# A lower bound from local energies: one N–N π bond and three lone pairs of trans-difluorodiazene

trans-difluorodiazene (F₂N₂, SMILES F/N=N/F, with its heavy atoms numbered from the left). Bond lengths in Å: N2–N3 1.23. We keep 8 electrons in 5 atom-centred combinations of RHF/cc-pVDZ orbitals, and freeze the other 24. They are 1 = sp(N2), 2 = sp(N3), 3 = p(F1), 4 = p(N2), 5 = p(N3). Only the Coulomb integrals (pp|qq) and the larger exchange integrals (pq|pq) are kept, and the mean field of the others is included in h. Off-diagonal elements of h that are smaller than 20 millihartree are dropped.

H = Σ h_pq E_pq + ½ Σ (pq|rs) (E_pq E_rs − δ_qr E_ps), where E_pq = a†_p↑ a_q↑ + a†_p↓ a_q↓. It is defined by these rounded integrals, in units of 5 millihartree, with h_pq = h_qp and (pq|rs) = (qp|rs) = (rs|pq). Any others are zero.
h11 = −749, h22 = −715, h33 = −668, h44 = −726, h55 = −679, h12 = 11, h34 = −21, h45 = −35
(11|11) = 161, (11|22) = 58, (11|33) = 65, (11|44) = 133, (11|55) = 66, (22|22) = 161, (22|33) = 48, (22|44) = 66, (22|55) = 134, (33|33) = 184, (33|44) = 70, (33|55) = 48, (44|44) = 148, (44|55) = 77, (55|55) = 148
(14|14) = 19, (25|25) = 19

Proved bounds are rounded outwards, and the gaps between them come from the printed numbers. Means, estimates and other approximate numbers below are rounded one at a time, so a list of them can miss its exact total in the last digit, and one that shows as zero may just be small. The bounds and gains that are used to compare choices come from unrounded coefficients, so a proof with rounded ones can differ from them. Choices that are combined are tuned again together, so their gains do not simply add.

The aim is to bound the lowest energy E with four up and four down electrons from below, using only a guess at the sizes of the ground state's amplitudes.

## A trial state

For an upper bound use a Gutzwiller state ψ. Start from the determinant with these molecular orbitals, given as unnormalized combinations of orbitals 1 to 5:
two electrons in each of (1, 0, 0, 0, 0), (0, 1, 0, 0, 0), (0, 0, 10, 1, −1) and (0, 0, 0, 7, 10)
Expand it in occupations of the original orbitals, and multiply each term by g_p for every doubly occupied p, with g = (1, 1, 0.7, 0.9, 0.4).
Let z1 be the number of electrons in orbital 1 minus one, m1 its up electrons minus its down electrons, and so on. Summing exactly over the determinants of ψ gives, after rounding,
⟨z⟩ ≈ (1.00, 1.00, 0.95, 0.06, −0.01)
⟨z²⟩ ≈ (1.00, 1.00, 0.95, 0.29, 0.27)
The off-diagonal elements of h contribute −69.18 to its energy and the rest of H −3383.60, both rounded up, so E ≤ −3452.78.

## One square for each pair of determinants

Choose any positive number u_I for each determinant I. If H connects I and J by the element t, take the vector v = u_J |I⟩ ± u_I |J⟩, with the sign of t. The nonnegative operator |t| v v†/(u_I u_J) has that same element, and has |t| u_J/u_I and |t| u_I/u_J on its diagonal. Subtracting one of these for every such pair leaves a diagonal operator, with the values
e_I = H_II − Σ_J |H_IJ| u_J/u_I, summed over J ≠ I.
So E is at least the lowest of these local energies, which is Barta's inequality. The off-diagonal elements of H are the h_pq, for an electron that moves between p and q, and the exchange integrals (pq|pq), for two opposite spins that change places or a pair that moves. Measure the local energies from −3406, the lowest H_II, and write a determinant by what each orbital holds.

Taking every u = 1 gives Gershgorin's bound.

The lowest local energies are those of these determinants, and of any with the same sum:
|222↑↓⟩: 0 − 2·35 − 21 = −91
|22220⟩: 66 − 2·35 − 19 = −23
|22202⟩: 76 − 2·35 − 2·21 − 19 = −55
So E ≥ −3406 − 91 = −3497. The mean local energy, weighted by u², is about 52.00.
That mean is the energy of u itself when the signs are ignored, so no choice of u can give a bound above it.

## Improving the guess

Raising u for a determinant raises its own local energy and lowers its neighbours'. So u should grow where the local energy is lowest. Take u to be a product of factors g^f, like a Jastrow factor, where each f is a simple function of the occupations. These are the families to try:
- each orbital's charge: z1, z2, z3, z4, z5
- Gutzwiller factors: z1², z2², z3², z4², z5²
- spins across the strong hops: m1 m2, m3 m4, m4 m5
- charges across the strong hops: z1 z2, z3 z4, z4 z5
- both ends of a strong hop charged: z1² z2², z3² z4², z4² z5²
- other pairs of charges: z1 z3, z1 z4, z1 z5, z2 z4, z2 z5
- other coupled spins: m1 m4, m2 m5
A family is promising if it accounts for much of the variation in the local energy. So each round shows the share of its variance, weighted by u², that a least-squares fit gains from the family. But the bound depends only on the lowest local energies, so a family helps only if it tells those determinants from their neighbours. The last column is the lowest local energy with that family added, when all the g are tuned to make it highest (computed, not proved). We take the best by that column, for up to four rounds. After each choice we tune the g with a preference for values near 1, round them, and then adjust them in steps of 0.01 to raise the bound. That preference, as well as the rounding, can leave the bound below the value in the table.

## Round 1

| family | share of the variance | lowest local energy |
| --- | --- | --- |
| each orbital's charge | 82% | −73.5 |
| Gutzwiller factors | 49% | −54.1 |
| spins across the strong hops | 25% | −62.7 |
| charges across the strong hops | 62% | −67.5 |
| both ends of a strong hop charged | 36% | −78.8 |
| other pairs of charges | 64% | −73.5 |
| other coupled spins | 0% | −91.0 |

Take Gutzwiller factors. Tuning, rounding and adjusting the g gives
u = 4.01^(z3²) · 0.81^(z4²) · 0.88^(z5²)

The lowest local energies are those of these determinants, and of any with the same sum, where the ratios are shown rounded:
|222↑↓⟩: 0 − 70·0.7128 − 21·0.2020 ≈ −54.14
|22202⟩: 76 − 70·1.4029 − 19·1.0000 − 42·0.3079 ≈ −54.13
|22↑2↓⟩: 88 − 21·4.9506 − 35·1.0864 ≈ −53.99
So E ≥ −3406 − 54.14 = −3460.14. The mean local energy, weighted by u², is about 33.58.

## Round 2

| family | share of the variance | lowest local energy |
| --- | --- | --- |
| each orbital's charge | 59% | −47.4 |
| spins across the strong hops | 0% | −54.1 |
| charges across the strong hops | 44% | −47.7 |
| both ends of a strong hop charged | 0% | −54.1 |
| other pairs of charges | 59% | −47.7 |
| other coupled spins | 4% | −54.1 |

Take each orbital's charge. Tuning, rounding and adjusting the g gives
u = 1.42^(z3²) · 0.96^(z4²) · 0.65^(z5²) · 1.63^(z1) · 1.62^(z2) · 1.69^(z3) · 0.47^(z4) · 0.47^(z5)

The lowest local energies are those of these determinants, and of any with the same sum, where the ratios are shown rounded:
|222↑↓⟩: 0 − 70·0.624 − 21·0.188 ≈ −47.63
|22220⟩: 66 − 70·1.60256 − 19·0.08417 ≈ −47.78
|22↑↓2⟩: 115 − 21·4.9017 − 35·1.4769 − 21·0.3791 ≈ −47.59
So E ≥ −3406 − 47.78 = −3453.78. The mean local energy, weighted by u², is about −36.91.

## Round 3

| family | share of the variance | lowest local energy |
| --- | --- | --- |
| spins across the strong hops | 1% | −47.4 |
| charges across the strong hops | 1% | −47.4 |
| both ends of a strong hop charged | 1% | −47.4 |
| other pairs of charges | 9% | −47.4 |
| other coupled spins | 8% | −47.4 |

None of these beats the previous table's best by more than 2 millihartree, so stop.

## Where the slack is

The bound is about 1.00 below the upper bound. In ψ the squares account for 0.66 of that, and local energies above the lowest for 0.33. Rounding accounts for the remaining 0.01. A perfect u would give about −3453.37 (computed, not proved), which is the lowest energy if every off-diagonal element of H is made negative. That is E itself, to these digits, so the fermions' signs cost nothing here.

## Result

So −3453.78 ≤ E ≤ −3452.78 is proved for this Hamiltonian. The window is 1.00 wide (about 5.0 millihartree). Diagonalizing in floating point gives E ≈ −3453.37, which isn't part of the proof.